Ranking 4 shapes of H₆⁵⁺

Shape I: Sites 1–6 are fixed at (0,0,0), (0,2,2), (1,1,1), (1,1,3), (2,0,2) and (2,2,4), in units of 1.8/√3.
Shape II: Sites 1–6 are fixed at (0,2,1), (1,1,0), (1,1,2), (1,1,4), (2,0,1) and (2,2,3), in units of 1.8/√3.
Shape III: Sites 1–6 are fixed at (0,1,1), (1,0,0), (1,2,0), (2,1,1), (2,3,1) and (3,2,2), in units of 1.8/√3.
Shape IV: Sites 1–6 are fixed at (0,1,1), (1,0,0), (1,0,2), (2,1,1), (2,3,1) and (3,2,2), in units of 1.8/√3.
Each site holds a proton. An electron in ℝ³ has H = −½Δ − Σ Zᵢ/rᵢ in atomic units, Zᵢ being the 6 charges and rᵢ its distances to them. How do I, II, III and IV rank by the ground energy E, and by E + U with the nuclear repulsion U?

Bounds are rounded outwards (lower ones down, upper ones up). Differences and the percentage come from the printed bounds.

First, each one's point group, its repulsion, and the upper bound from an atomic orbital exp(−Zᵢrᵢ) on the best site:
I (C₂h): U = 6/1.8 + 1/√4.32 + 5/√8.64 + 2/√11.88 + 1/√25.92 is in [6.2921, 6.2922]. Site 3 feels the potential 3/1.8 + 1/2.08 + 1/3.45 ≈ 2.44, and gives E ≤ −2.78.
II (Cs): U = 6/1.8 + 2/√4.32 + 3/√8.64 + 3/√11.88 + 1/√17.28 is in [6.4271, 6.4272]. Site 3 feels the potential 3/1.8 + 2/2.08 ≈ 2.63, and gives E ≤ −2.95.
III (C₁): U = 7/1.8 + 3/√4.32 + 2/√8.64 + 2/√11.88 + 1/3.6 is in [6.8707, 6.8708]. Site 4 feels the potential 3/1.8 + 2/2.08 ≈ 2.63, and gives E ≤ −2.95.
IV (C₁): U = 6/1.8 + 3/√4.32 + 2/√8.64 + 3/√11.88 + 1/3.6 is in [6.6052, 6.6053]. Site 4 is as in III.

By Lieb's monotonicity theorem, E can't fall if none of the 15 distances shrinks.
E(III) ≤ E(IV): going from one to the other stretches R₃₅ from 1.8 to 3.45.

Write E = −k²/2. Relative to −½Δ + k²/2, each k/rᵢ has the eigenvalue 1/n on the nth shell of Sturmians (hydrogen orbitals with exponent k) about its site. Raising these to 1/(N+1) past shell N can only strengthen the attraction, and dropping them only weaken it, so finite matrices enclose E (Birman–Schwinger). The table has these enclosures, and how many of the 6 pairs they order.
N | I | II | III | IV | by E | by E+U | time
2 | [−3.86, −2.00] | [−3.86, −2.01] | [−3.92, −2.18] | [−3.89, −2.09] | 0 | 0 | 0.1 s
4 | [−3.20, −2.91] | [−3.21, −2.97] | [−3.36, −3.16] | [−3.27, −3.04] | 0 | 2 | 0.2 s
6 | [−3.148, −3.103] | [−3.166, −3.129] | [−3.328, −3.296] | [−3.234, −3.200] | 5 | 6 | 0.7 s
8 | [−3.139, −3.121] | [−3.159, −3.143] | [−3.321, −3.307] | [−3.228, −3.213] | 6 | 6 | 3.8 s

With the best bounds above, the differences in E are IV − III in [0.079, 0.108], II − IV in [0.054, 0.085] and I − II in [0.004, 0.038]. So III < IV < II < I. The widest enclosure is 11% of the least difference between III and I, 0.168. The differences in E + U are II − I in [0.096, 0.132], IV − II in [0.093, 0.125] and III − IV in [0.157, 0.187]. So I < II < IV < III.